Which operators carry a lower bound: 6 electrons in 5 orbitals of formaldehyde oxide with the three bonds at C each 24° out of plane

Formaldehyde oxide (CH₂O₂, SMILES C=[O+][O-], with its heavy atoms numbered from the left), with the three bonds at C each 24° out of plane. Bond lengths in Å: C–O2 1.25; O2–O3 1.29; C–H4 1.08. We keep 6 electrons in 5 localized RHF/6-31G orbitals, and freeze the other 18. Filled in the mean field: 1 = σ(C–H4), 2 = π(C–O2), 3 = p(O3). Empty: 4 = π*(C–O2–O3), 5 = σ*(C–H4).

Let a_p and b_p remove an up and a down electron from orbital p, and E_pq = a_p†a_q + b_p†b_q. Then H = Σ h_pq E_pq + ½ Σ (pq|rs) (E_pq E_rs − δ_qr E_ps) is defined by these rounded integrals, with h_pq = h_qp and (pq|rs) = (qp|rs) = (rs|pq). Any others are set to zero. That can drop small repulsion integrals, apart from their mean field, which we add to h. With that and the rounding, this H is only a model of the active space. Energies are in millihartree.
h11 = −2700, h22 = −2579, h33 = −2250, h44 = −2203, h55 = −1782, h12 = 40, h13 = −17, h14 = 27, h15 = −182, h23 = −110, h24 = 55, h25 = −6, h34 = 59, h35 = 10, h45 = −104
(11|11) = 699, (11|22) = 367, (11|33) = 255, (11|44) = 402, (11|55) = 639, (22|22) = 571, (22|33) = 332, (22|44) = 519, (22|55) = 360, (33|33) = 645, (33|44) = 369, (33|55) = 250, (44|44) = 528, (44|55) = 391, (55|55) = 636
(12|12) = 16, (14|14) = 25, (15|15) = 158, (23|23) = 24, (24|24) = 156, (25|25) = 12, (34|34) = 90, (45|45) = 18
(11|12) = −13, (11|13) = 12, (11|14) = −17, (11|15) = 16, (11|23) = −37, (11|24) = 78, (11|25) = 19, (11|34) = −67, (11|35) = −17, (22|15) = 66, (22|23) = 21, (22|24) = −92, (22|25) = −14, (22|34) = −65, (33|15) = 18, (33|23) = 37, (33|24) = −40, (33|34) = 139, (33|35) = 12, (33|45) = 8, (44|12) = 10, (44|14) = 11, (44|15) = 86, (44|24) = −23, (44|25) = −9, (44|34) = −54, (55|12) = −14, (55|13) = 12, (55|14) = −16, (55|15) = −19, (55|23) = −34, (55|24) = 69, (55|25) = 16, (55|34) = −63, (55|35) = −16
(12|13) = −9, (12|14) = 18, (12|15) = 18, (12|24) = 10, (12|45) = 11, (13|14) = −10, (13|15) = −12, (14|15) = 11, (14|24) = 8, (14|25) = 10, (14|45) = 16, (15|23) = −15, (15|24) = 32, (15|25) = −9, (15|34) = −29, (15|45) = −8, (23|24) = −56, (23|34) = 21, (24|34) = −22, (25|45) = 12

E₀ is the lowest energy of this finite-basis H for 6 electrons with total spin 0. ⟨H⟩ is linear in the moments γ_pq = ⟨E_pq⟩ and Γ(pq|rs) = ⟨E_pq E_rs⟩ − δ_qr γ_ps, the spin-free one- and two-electron reduced density matrices (RDMs). As H is real, we can take the state to be real, with γ_pq = γ_qp and Γ(pq|rs) = Γ(rs|pq) = Γ(qp|sr). Minimizing ⟨H⟩ over all values of the moments that meet a chosen set of necessary conditions is a semidefinite program, and gives a lower bound (the variational 2-RDM method, or bootstrap).

Our operators are the excitations E_pq, the triplet excitations M_pq = √6 b_p†a_q, the singlet pairs S_pq = b_q a_p + b_p a_q, the triplet pairs T_pq = √6 a_q a_p, the hole pairs S† and T†, and c_p = √2 a_p and c†. The square roots only clear fractions. Averaging a state over all directions of its spin leaves γ and Γ unchanged, so we always do so, for trial states too. Then γ and Γ determine the averages of our operators' products. Normal ordering gives
⟨M_pq†M_rs⟩ = 3δ_pr γ_qs − Γ(qp|rs) − 2Γ(qs|rp)
⟨S_pq†S_rs⟩ = Γ(pr|qs) + Γ(ps|qr)

The N-representability conditions that we impose are:
- Sum rules, two for the number of electrons and one for the total spin: R = Σ γ_pp − 6, R_pq = Σ_r Γ(pq|rr) − 5γ_pq and V_pq = Σ_r Γ(pr|rq) + γ_pq are zero.
- Box bounds: 0 ≤ γ_pp ≤ 2, 0 ≤ Γ(pp|qq) ≤ 4, and any other γ is within ±1 and Γ within ±2.
- ⟨A†A⟩ ≥ 0 for each single operator A above.
- The square O†O has ⟨O†O⟩ ≥ 0 for every real combination O of the operators in a chosen basis, so that their moment matrix ⟨A†B⟩ is positive semidefinite. It has a block for each type of operator, and the constant 1 counts as type E. Complete blocks give the P (S, T), Q (S†, T†) and G (E, M) conditions.

This H is small enough to diagonalize, so we do that first. To make a trial state, we take the main kets of the exact lowest state, and optimize and round their amplitudes. This trial state, which we don't normalize, gives an upper bound. In its kets, pq creates the singlet pair a_p†b_q† + a_q†b_p†, and pp creates a_p†b_p†.
ψ = 200|11 22 33⟩ − 39|11 33 44⟩ − 23|11 22 44⟩ − 18|22 33 55⟩ − 17|11 23 44⟩ − 6|11 22 34⟩ + 4|12 33 44⟩ + 4|12 33 45⟩ + 4|15 22 34⟩ + 4|33 44 55⟩ − 3|11 33 45⟩ − 3|22 33 44⟩ − 3|22 33 45⟩ − 2|11 22 45⟩ − 2|11 23 45⟩ + 2|11 24 33⟩ + 2|15 22 44⟩ + 2|22 44 55⟩ + 2|23 44 55⟩
Its energy is U ≈ −9470.321, and its correlation energy, counted from its first ket, is 63. The orbitals hold 1.98, 1.91, 1.96, 0.13 and 0.02 electrons. By the gap we mean U minus the lower bound, and by a gain or loss a rise or fall of the lower bound. We also use E₀ to judge our progress and decide when to stop.

We start with all 111 operators in the basis. The bound is then −9473.040, and the gap is 2.719. Adding the T1 and T2 conditions as well, ⟨O†O + OO†⟩ ≥ 0 for every cubic O, would leave 0.834. The question is which of our operators the bound needs, if we let the gap grow to a limit of about 24. Choices are made before rounding, and ties or very near ties are broken arbitrarily. Gains, losses and computed bounds follow from the rounded gaps, so a very small gain or loss shows as zero. Moments, matrix entries, weights and other diagnostics are each rounded from unrounded values, so they can disagree in the last digits, or show as zero when small. Numbers are computed in floating point unless they are called proved. Proved bounds are rounded outwards, and the windows between them come from the printed numbers, as do percentages. By the minimizer we mean the optimal moments, taken near their analytic centre if they aren't unique.

Leaving aside the smallest blocks:
block | operators | gap without it | gap with no other block
E | 26 | 40.9 | 75.3
M | 25 | 4.60 | 584
S | 15 | 3.49 | 2620
S† | 15 | 19.84 | 2139
T | 10 | 2.719 | 7700
T† | 10 | 2.915 | 7392

The dual solution is a certificate: it writes ⟨H⟩ as the bound plus nonnegative terms, such as weighted squares. A term's slack is its value in ψ, so the slacks add up to the gap and show where the bound, or ψ, falls short. In a tight certificate, an operator's square can therefore have a large weight only if the operator nearly annihilates ψ. A certificate's split into squares isn't unique, so squares that we quote in different places can come from different splits.

These are some of the certificate's main squares:
weight | operator | slack
426 | E15 + 0.29 E44 + 0.27 E22 − 0.93 + … | 0.35
232 | E44 + 0.98 E33 + 0.97 E22 − 3.96 + … | 0.29
152 | S33† + 0.41 S34† + 0.32 S23† + 0.09 S44† + … | 0.01
95 | M24 + 0.28 M44 + 0.24 M34 − 0.18 M42 + … | 0.12
87 | S11† + 0.21 S15† + 0.11 S22† − 0.1 S34† + … | 0.16
85 | M33 + 0.82 M44 + 0.69 M22 − 0.34 M34 + … | 0.40
81 | E34 − 0.42 E24 − 0.24 E35 − 0.29 + … | 0.12
52 | M15 − 0.2 M25 − 0.15 M44 + 0.11 M14 + … | 0.09
Since E15 takes an electron from the nearly empty σ*(C–H4), it nearly annihilates ψ, and its square averages to only 0.021 there.
The sum E22 + E33 + E44 counts the electrons in π(C–O2), p(O3) and π*(C–O2–O3) together, and that number fluctuates much less than its parts: its variance is 0.0030 in ψ, against 0.24 for E44 alone.
To see why S33† and S44† go together, note that S33†|11 22 44⟩ = S44†|11 22 33⟩. These kets have amplitudes −23 and 200 in ψ, so they cancel in S33† + 0.12 S44†. Its square averages to 0.0016 in ψ, against 0.051 for S33† alone.

Losses from leaving out sum rules instead: the R_pp → 0.000; the other R_pq → 0.000; the spin rules → 0.177; all but R → 0.62.

We first remove the whole of blocks T, c and c†, which leaves a gap of 2.719. We then try removing each operator in turn, and drop E55, M11, M12, M13, M31, S12, S13, S14, S15, S25, S34, S35, S25†, T12†, T13†, T14†, T35† and T45†, which add little. That leaves a gap of 2.838. From here we remove one operator at a time. Removing an operator is like adding an infinite ε to its diagonal entry in the moment matrix. As ε grows, the bound falls at the rate Z, the operator's diagonal entry in the certificate's Gram matrix. But Z shrinks as other operators take over, at first over the range r = −Z/(dZ/dε). So Zr is a rough guide to the loss. It is usually too low, and far too low if the others can't take over fully. One extra solve gives Z and r for every operator, from the interior-point solver's Hessian on the central path at a barrier weight of gap/200. The first time, we try every removal by solving again. After that we try the four with the least Zr, five at random, and those that lost least when last tried. We take the one that loses least, and the tables show it with a random sample of the others that we tried.

Next we remove these, with the gap after each: M14 → 2.855; M32 → 2.873; S45 → 2.913; T23† → 2.960; S23 → 3.00; T25† → 3.05.

With 67 operators left, the gap is 3.05. We try 12 removals, and show 8.
operator | Z | r | Zr | loss
E11 | 2.0 | 0.028 | 0.056 | 0.08
E13 | 3.7 | 0.014 | 0.052 | 0.05
E31 | 4.5 | 0.012 | 0.054 | 0.07
E32 | 12 | 0.0039 | 0.047 | 0.48
E45 | 37 | 0.015 | 0.56 | 1.57
M35 | 3.6 | 0.012 | 0.043 | 0.12
S11 | 0.48 | 0.68 | 0.33 | 0.70
S33 | 0.019 | 2.2 | 0.042 | 0.05
We remove S33, which takes a singlet pair from p(O3).

Next we remove M23, which leaves a gap of 3.15.

With 65 operators left, the gap is 3.15. We try 11 removals, and show 5.
operator | Z | r | Zr | loss
E13 | 4.3 | 0.013 | 0.056 | 0.07
E31 | 5.0 | 0.010 | 0.050 | 0.06
M35 | 3.6 | 0.013 | 0.047 | 0.11
M54 | 1.0 | 0.21 | 0.21 | 0.40
S24† | 143 | 0.0056 | 0.80 | 0.80
We remove E31, which moves an electron from σ(C–H4) to p(O3).

Next we remove E13, which leaves a gap of 3.28.

With 63 operators left, the gap is 3.28. We try 13 removals, and show 8.
operator | Z | r | Zr | loss
E11 | 2.4 | 0.030 | 0.072 | 0.11
E23 | 5.2 | 0.010 | 0.052 | 0.93
E35 | 17 | 0.011 | 0.19 | 0.51
E53 | 0.034 | 1.5 | 0.051 | 0.07
M55 | 11 | 0.0054 | 0.059 | 0.08
S12† | 16 | 0.0049 | 0.078 | 0.10
S13† | 21 | 0.0072 | 0.15 | 48.2
S55† | 0.76 | 0.79 | 0.60 | 1.12
We remove E53, which moves an electron from p(O3) to σ*(C–H4).

With 62 operators left, the gap is 3.35. We try 10 removals, and show 8.
operator | Z | r | Zr | loss
E11 | 2.4 | 0.030 | 0.072 | 0.11
E23 | 5.3 | 0.010 | 0.053 | 0.89
E32 | 12 | 0.0047 | 0.056 | 6.17
M35 | 3.6 | 0.018 | 0.065 | 0.19
M41 | 0.040 | 2.9 | 0.12 | 0.16
M52 | 0.024 | 3.3 | 0.079 | 0.12
M55 | 11 | 0.0055 | 0.061 | 0.08
S12† | 16 | 0.0050 | 0.080 | 0.11
We remove M55, which flips the spin in σ*(C–H4).
The new minimizer has Γ(44|55) = 0.020 (0.007 in ψ) and Γ(44|44) = 0.130 (0.125 in ψ). For A = M44, B = M55 and C = M43,
⟨A†A⟩ = 3γ44 − 3Γ(44|44) = 0.0205
⟨A†B⟩ = −Γ(44|55) − 2Γ(45|54) = −0.0155, ⟨B†B⟩ = 3γ55 − 3Γ(55|55) = 0.0123
⟨A†C⟩ = 3γ34 − 3Γ(34|44) = −0.20, ⟨B†C⟩ = −Γ(34|55) − 2Γ(35|54) = 0.00, ⟨C†C⟩ = 3γ33 − 2Γ(33|44) − Γ(34|43) = 5.58
So O = A + B + 0.03C has ⟨O†O⟩ = −0.0052, against 0.010 in ψ.

With 61 operators left, the gap is 3.43. We try 13 removals, and show 7.
operator | Z | r | Zr | loss
E11 | 2.4 | 0.032 | 0.077 | 0.12
E34 | 77 | 0.0091 | 0.70 | 6.35
M42 | 2.3 | 0.32 | 0.74 | 1.40
M52 | 0.024 | 3.3 | 0.079 | 0.11
M53 | 0.019 | 3.4 | 0.065 | 0.08
S55 | 41 | 0.013 | 0.53 | 0.70
S12† | 12 | 0.010 | 0.12 | 0.13
We remove M53, which moves an electron from p(O3) to σ*(C–H4) and flips its spin.

Next we remove these, with the gap after each: M52 → 3.59; M41 → 3.69; E11 → 3.82.

With 57 operators left, the gap is 3.82. We try 13 removals, and show 7.
operator | Z | r | Zr | loss
E32 | 20 | 0.0052 | 0.10 | 6.24
M33 | 68 | 0.042 | 2.9 | 1.94
M44 | 41 | 0.042 | 1.7 | 1.32
S24 | 1.1 | 0.089 | 0.10 | 0.19
S15† | 24 | 0.011 | 0.26 | 148.1
S34† | 79 | 0.011 | 0.87 | 43.1
S44† | 5.3 | 0.39 | 2.1 | 12.01
We remove S24, which takes a singlet pair from π(C–O2) and π*(C–O2–O3).
The new minimizer has Γ(25|45) = −0.0147 (0.000 in ψ; coefficient 24 in ⟨H⟩, counting every term with this moment), Γ(11|11) = 1.97, Γ(12|14) = 0.003, Γ(15|15) = −0.190, Γ(22|44) = 0.097, Γ(24|42) = −0.047 and Γ(55|55) = 0.0194. For O = S55 + 0.5 S24 + 0.1 S11,
⟨O†O⟩ = 2Γ(55|55) + 0.25[Γ(22|44) + Γ(24|42)] + 0.02Γ(11|11) + 2Γ(25|45) + 0.4Γ(15|15) + 0.2Γ(12|14) = 0.0388 + 0.0125 + 0.0394 − 0.0294 − 0.0760 + 0.0006 = −0.0141, against 0.012 in ψ.

Next we remove these, with the gap after each: M43 → 4.19; M35 → 4.34.

With 54 operators left, the gap is 4.34. We try 10 removals, and show 5.
operator | Z | r | Zr | loss
E15 | 396 | 0.075 | 30 | 41.7
M45 | 3.3 | 0.032 | 0.11 | 0.23
S22 | 0.063 | 1.9 | 0.12 | 0.21
S15† | 34 | 0.0078 | 0.27 | 148.5
S44† | 6.5 | 0.73 | 4.7 | 22.97
We remove S22, which takes a singlet pair from π(C–O2).
The new minimizer has Γ(25|25) = −0.039 (0.00 in ψ; coefficient 12 in ⟨H⟩), Γ(45|45) = −0.0036 (0.002 in ψ; coefficient 18 in ⟨H⟩), Γ(15|15) = −0.193 (−0.179 in ψ; coefficient 158 in ⟨H⟩), Γ(11|11) = 1.97, Γ(12|12) = 0.02, Γ(14|14) = −0.064, Γ(22|22) = 1.89, Γ(24|24) = −0.368, Γ(44|44) = 0.126 and Γ(55|55) = 0.0196. For O = S55 + 0.3 S44 + 0.1 S11 + 0.1 S22,
⟨O†O⟩ = 2Γ(55|55) + 0.18Γ(44|44) + 0.02Γ(11|11) + 0.02Γ(22|22) + 1.2Γ(45|45) + 0.4Γ(15|15) + 0.4Γ(25|25) + 0.12Γ(14|14) + 0.12Γ(24|24) + 0.04Γ(12|12) = 0.1391 (diagonal) − 0.1482 (cross terms) = −0.0091, against 0.017 in ψ.

With 53 operators left, the gap is 4.55. We try 10 removals, and show 6.
operator | Z | r | Zr | loss
E33 | 227 | 0.019 | 4.3 | 21.85
M21 | 1.5 | 0.20 | 0.30 | 0.49
M45 | 3.8 | 0.031 | 0.12 | 0.23
S44 | 0.33 | 0.25 | 0.083 | 0.14
S34† | 71 | 0.020 | 1.4 | 44.4
T15† | 15 | 0.013 | 0.20 | 0.27
We remove S44, which takes a singlet pair from π*(C–O2–O3).
The new minimizer has Γ(45|45) = −0.0122 (0.002 in ψ; coefficient 18 in ⟨H⟩), Γ(15|15) = −0.193 (−0.179 in ψ; coefficient 158 in ⟨H⟩), Γ(11|11) = 1.97, Γ(14|14) = −0.071, Γ(44|44) = 0.126 and Γ(55|55) = 0.0190. For O = S55 + 0.2 S44 + 0.1 S11,
⟨O†O⟩ = 2Γ(55|55) + 0.08Γ(44|44) + 0.02Γ(11|11) + 0.8Γ(45|45) + 0.4Γ(15|15) + 0.08Γ(14|14) = 0.0380 + 0.0101 + 0.0394 − 0.0098 − 0.0772 − 0.0057 = −0.0052, against 0.010 in ψ.

Next we remove these, with the gap after each: T15† → 4.94; T34† → 5.15; T24† → 5.15; E12 → 5.39; M45 → 5.64; S11 → 6.10; S55 → 6.10.

With 45 operators left, the gap is 6.10. We try 9 removals, and show 6.
operator | Z | r | Zr | loss
E14 | 22 | 0.019 | 0.42 | 10.02
E21 | 13 | 0.087 | 1.1 | 2.43
E24 | 80 | 0.019 | 1.5 | 31.1
E45 | 50 | 0.037 | 1.9 | 47.4
M54 | 1.0 | 0.23 | 0.23 | 0.32
S33† | 135 | 0.16 | 22 | 23.55
We remove M54, which moves an electron from π*(C–O2–O3) to σ*(C–H4) and flips its spin.
The new minimizer has Γ(25|45) = −0.027 (0.000 in ψ; coefficient 24 in ⟨H⟩) and Γ(24|45) = −0.012 (−0.001 in ψ; coefficient 0 in ⟨H⟩). For A = M25, B = M44 and C = M54,
⟨A†A⟩ = 3γ55 − 2Γ(22|55) − Γ(25|52) = 0.034
⟨A†B⟩ = −2Γ(24|45) − Γ(25|44) = 0.023, ⟨B†B⟩ = 3γ44 − 3Γ(44|44) = 0.044
⟨A†C⟩ = −3Γ(25|45) = 0.082, ⟨B†C⟩ = −3Γ(44|45) = −0.079, ⟨C†C⟩ = 3γ44 − 2Γ(44|55) − Γ(45|54) = 0.37
So O = A − 0.9B − 0.4C has ⟨O†O⟩ = −0.035, against 0.051 in ψ.

Next we remove these, with the gap after each: M21 → 6.89; E52 → 7.38.

With 42 operators left, the gap is 7.38. We try 9 removals, and show 7.
operator | Z | r | Zr | loss
1 | 4250 | 0.0080 | 34 | 81.2
E35 | 38 | 0.017 | 0.65 | 65.1
E41 | 0.40 | 1.4 | 0.56 | 1.13
M34 | 24 | 0.071 | 1.7 | 1.26
M44 | 10 | 0.040 | 0.40 | 1.04
S35† | 7.5 | 0.072 | 0.54 | 49.5
S55† | 0.88 | 1.3 | 1.1 | 25.2
We remove M44, which flips the spin in π*(C–O2–O3). That makes E24 matter more: its loss rises from 39.3 to 56.7.
The new minimizer has Γ(34|44) = 0.023 (0.009 in ψ; coefficient −108 in ⟨H⟩) and Γ(33|44) = 0.202 (0.181 in ψ). For A = M34, B = M44 and C = M24,
⟨A†A⟩ = 3γ44 − 2Γ(33|44) − Γ(34|43) = 0.119
⟨A†B⟩ = −3Γ(34|44) = −0.069, ⟨B†B⟩ = 3γ44 − 3Γ(44|44) = 0.058
⟨A†C⟩ = −2Γ(23|44) − Γ(24|43) = −0.153, ⟨B†C⟩ = −3Γ(24|44) = 0.006, ⟨C†C⟩ = 3γ44 − 2Γ(22|44) − Γ(24|42) = 0.27
So O = A + 0.9B + 0.5C has ⟨O†O⟩ = −0.038, against 0.023 in ψ.

With 41 operators left, the gap is 8.42. We try 11 removals, and show 5.
operator | Z | r | Zr | loss
E35 | 58 | 0.017 | 1.0 | 65.3
M22 | 25 | 0.020 | 0.50 | 0.66
M34 | 21 | 0.054 | 1.1 | 1.05
S11† | 73 | 0.032 | 2.3 | 175.5
S35† | 7.7 | 0.066 | 0.51 | 49.5
We remove M22, which flips the spin in π(C–O2).
The new minimizer has Γ(22|25) = 0.012 (−0.001 in ψ; coefficient −28 in ⟨H⟩) and Γ(23|32) = −1.843 (−1.856 in ψ; coefficient 24 in ⟨H⟩). For A = M22, B = M33 and C = M25,
⟨A†A⟩ = 3γ22 − 3Γ(22|22) = 0.025
⟨A†B⟩ = −Γ(22|33) − 2Γ(23|32) = −0.045, ⟨B†B⟩ = 3γ33 − 3Γ(33|33) = 0.05
⟨A†C⟩ = 3γ25 − 3Γ(22|25) = −0.036, ⟨B†C⟩ = −2Γ(23|35) − Γ(25|33) = −0.010, ⟨C†C⟩ = 3γ55 − 2Γ(22|55) − Γ(25|52) = 0.06
So O = A + 0.7B + 0.5C has ⟨O†O⟩ = −0.042, against 0.015 in ψ.

With 40 operators left, the gap is 9.08. We try 10 removals, and show 7.
operator | Z | r | Zr | loss
E14 | 18 | 0.028 | 0.50 | 10.54
E34 | 58 | 0.039 | 2.3 | 12.04
E41 | 0.48 | 1.4 | 0.67 | 1.30
E42 | 7.9 | 0.81 | 6.4 | 18.40
M25 | 3.7 | 0.10 | 0.37 | 0.64
M33 | 3.5 | 0.056 | 0.20 | 0.24
S35† | 8.9 | 0.059 | 0.53 | 49.7
We remove M33, which flips the spin in p(O3).
The new minimizer has Γ(33|34) = −0.076 (−0.054 in ψ; coefficient 278 in ⟨H⟩) and Γ(33|44) = 0.198 (0.181 in ψ). For A = M24, B = M34, C = M33 and D = M42,
⟨A†A⟩ = 3γ44 − 2Γ(22|44) − Γ(24|42) = 0.2736
⟨A†B⟩ = −2Γ(23|44) − Γ(24|43) = −0.1522, ⟨B†B⟩ = 3γ44 − 2Γ(33|44) − Γ(34|43) = 0.1172
⟨A†C⟩ = −2Γ(23|34) − Γ(24|33) = −0.0140, ⟨B†C⟩ = 3γ34 − 3Γ(33|34) = 0.0416, ⟨C†C⟩ = 3γ33 − 3Γ(33|33) = 0.052
⟨A†D⟩ = −3Γ(24|24) = 1.125, ⟨B†D⟩ = −3Γ(24|34) = −0.456, ⟨C†D⟩ = −2Γ(23|34) − Γ(24|33) = −0.014, ⟨D†D⟩ = 3γ22 − 2Γ(22|44) − Γ(24|42) = 5.56
So O = A + 0.9B − 0.5C − 0.13D has ⟨O†O⟩ = −0.010, against 0.014 in ψ.

With 39 operators left, the gap is 9.32. We try 10 removals, and show 7.
operator | Z | r | Zr | loss
E14 | 20 | 0.028 | 0.56 | 10.95
E34 | 50 | 0.044 | 2.2 | 12.33
M25 | 3.3 | 0.10 | 0.33 | 0.57
M34 | 20 | 0.062 | 1.2 | 0.81
S15† | 35 | 0.021 | 0.74 | 170.7
S23† | 58 | 0.046 | 2.7 | 39.2
S35† | 8.9 | 0.062 | 0.55 | 50.2
We remove M25, which moves an electron from σ*(C–H4) to π(C–O2) and flips its spin.
The new minimizer has Γ(15|15) = −0.22 (−0.18 in ψ; coefficient 158 in ⟨H⟩) and Γ(12|55) = −0.011 (−0.003 in ψ; coefficient −28 in ⟨H⟩). For A = M15, B = M25 and C = M51,
⟨A†A⟩ = 3γ55 − 2Γ(11|55) − Γ(15|51) = 0.077
⟨A†B⟩ = −2Γ(12|55) − Γ(15|52) = 0.024, ⟨B†B⟩ = 3γ55 − 2Γ(22|55) − Γ(25|52) = 0.07
⟨A†C⟩ = −3Γ(15|15) = 0.664, ⟨B†C⟩ = −3Γ(15|25) = −0.09, ⟨C†C⟩ = 3γ11 − 2Γ(11|55) − Γ(15|51) = 5.90
So O = A − 0.4B − 0.1C has ⟨O†O⟩ = −0.012, against 0.0025 in ψ.

With 38 operators left, the gap is 9.89. We try 12 removals, and show 8.
operator | Z | r | Zr | loss
E15 | 294 | 0.078 | 23 | 181.1
E24 | 129 | 0.036 | 4.6 | 70.0
E41 | 0.62 | 1.3 | 0.81 | 1.43
M34 | 20 | 0.063 | 1.3 | 0.87
S14† | 36 | 0.014 | 0.50 | 48.8
S24† | 117 | 0.022 | 2.6 | 3.25
S35† | 10 | 0.059 | 0.59 | 50.2
S45† | 0.62 | 1.4 | 0.87 | 1.25
We remove M34, which moves an electron from π*(C–O2–O3) to p(O3) and flips its spin.
The new minimizer has Γ(22|44) = 0.110 (0.089 in ψ) and Γ(33|44) = 0.207 (0.181 in ψ). For A = M24, B = M34 and C = M42,
⟨A†A⟩ = 3γ44 − 2Γ(22|44) − Γ(24|42) = 0.283
⟨A†B⟩ = −2Γ(23|44) − Γ(24|43) = −0.170, ⟨B†B⟩ = 3γ44 − 2Γ(33|44) − Γ(34|43) = 0.12
⟨A†C⟩ = −3Γ(24|24) = 1.16, ⟨B†C⟩ = −3Γ(24|34) = −0.38, ⟨C†C⟩ = 3γ22 − 2Γ(22|44) − Γ(24|42) = 5.54
So O = A + 0.7B − 0.16C has ⟨O†O⟩ = −0.040, against 0.0092 in ψ.

With 37 operators left, the gap is 10.76. We try 11 removals, and show 8.
operator | Z | r | Zr | loss
E23 | 65 | 0.083 | 5.4 | 17.18
E41 | 0.70 | 1.4 | 1.0 | 1.80
E54 | 10 | 0.15 | 1.5 | 23.8
M24 | 1.5 | 0.054 | 0.081 | 0.22
M42 | 0.15 | 1.3 | 0.20 | 0.53
S14† | 41 | 0.016 | 0.66 | 48.9
S44† | 7.2 | 1.7 | 12 | 34.4
S45† | 0.62 | 1.4 | 0.87 | 1.42
We remove M24, which moves an electron from π*(C–O2–O3) to π(C–O2) and flips its spin. That makes S44† matter more: its loss rises from 34.4 to 45.9.
The new minimizer has Γ(15|15) = −0.22 (−0.18 in ψ; coefficient 158 in ⟨H⟩) and Γ(22|44) = 0.109 (0.089 in ψ). For A = M15, B = M24, C = M42 and D = M51,
⟨A†A⟩ = 3γ55 − 2Γ(11|55) − Γ(15|51) = 0.080
⟨A†B⟩ = −2Γ(12|45) − Γ(15|42) = 0.013, ⟨B†B⟩ = 3γ44 − 2Γ(22|44) − Γ(24|42) = 0.279
⟨A†C⟩ = −2Γ(14|25) − Γ(15|24) = 0.162, ⟨B†C⟩ = −3Γ(24|24) = 1.15, ⟨C†C⟩ = 3γ22 − 2Γ(22|44) − Γ(24|42) = 5.55
⟨A†D⟩ = −3Γ(15|15) = 0.67, ⟨B†D⟩ = −2Γ(14|25) − Γ(15|24) = 0.16, ⟨C†D⟩ = −2Γ(12|45) − Γ(15|42) = 0.01, ⟨D†D⟩ = 3γ11 − 2Γ(11|55) − Γ(15|51) = 5.89
So O = A + 0.6B − 0.16C − 0.1D has ⟨O†O⟩ = −0.029, against 0.023 in ψ.

Next we remove these, with the gap after each: M42 → 11.30; M15 → 11.69; M51 → 11.69; E41 → 13.16.

With 32 operators left, the gap is 13.16. We try 13 removals, and show 7.
operator | Z | r | Zr | loss
E14 | 23 | 0.035 | 0.81 | 23.6
E32 | 79 | 0.040 | 3.2 | 7.83
E34 | 37 | 0.10 | 3.7 | 96.2
E43 | 3.7 | 2.5 | 9.3 | 19.9
S23† | 59 | 0.034 | 2.0 | 42.3
S24† | 86 | 0.020 | 1.7 | 3.86
S34† | 79 | 0.32 | 25 | 59.9
We remove S24†, which puts a singlet pair into π(C–O2) and π*(C–O2–O3). That makes the constant matter more: its loss rises from 158.2 to 579.

Every removal that we try now would take the gap past our limit, so we stop. A check of all the removals shows that the cheapest, of E32, would raise it to 33.4. We end with these 31 operators, for which the bound is −9487.34 and the gap is 17.02:
Block E: all but E11, E12, E13, E31, E41, E52, E53 and E55
Block S†: all but S24† and S25†

Losses don't add. Two operators that can stand in for each other lose more together than the sum, and two that need each other lose less. We try a random 40 of the 347 pairs that share an orbital or a block. These are the three that lose most relative to the sum, the two that lose least, and three more at random:
A | B | without A | without B | without both
E15 | E51 | 286 | 19.5 | 888
E32 | E51 | 16.4 | 19.5 | 96.0
E34 | E45 | 101.2 | 122.1 | 240.5
E43 | S33† | 24.2 | 41.0 | 370
S12† | S44† | 107.4 | 93.2 | 196.4
S22† | S55† | 83.5 | 38.0 | 97.2
S33† | S44† | 41.0 | 93.2 | 107.8
S44† | S45† | 93.2 | 45.0 | 139.7

The sum-of-squares certificate for the conditions that we chose, rounded to rational numbers and verified in exact arithmetic, proves E₀ ≥ −9487.35. These are some of its main squares:
weight | operator | slack
327 | E15 + 0.29 E44 + 0.24 E22 − 0.69 + … | 1.8
228 | E33 + 0.73 E22 + 0.73 E44 − 3.44 + … | 1.0
153 | E24 − 0.5 E32 − 0.4 E22 + 0.75 + … | 1.8
139 | S11† + 0.14 S15† + 0.13 S55† + 0.05 S45† + … | 1.1
127 | S33† + 0.71 S34† + 0.26 S22† + 0.15 S44† + … | 0.2
32 | S22† − 0.54 S34† + 0.26 S44† − 0.22 S23† + … | 0.9
The sum E22 + E33 + E44 counts the electrons in π(C–O2), p(O3) and π*(C–O2–O3) together, and that number fluctuates much less than its parts: its variance is 0.0030 in ψ, against 0.066 for E33 alone.

With the trial state, we have proved −9487.35 ≤ E₀ ≤ −9470.32, a window of 17.03, or 27% of ψ's correlation energy. Our earlier diagonalization gave E₀ ≈ −9471.14, so the lower bound is off by 16.21 and the upper by 0.82.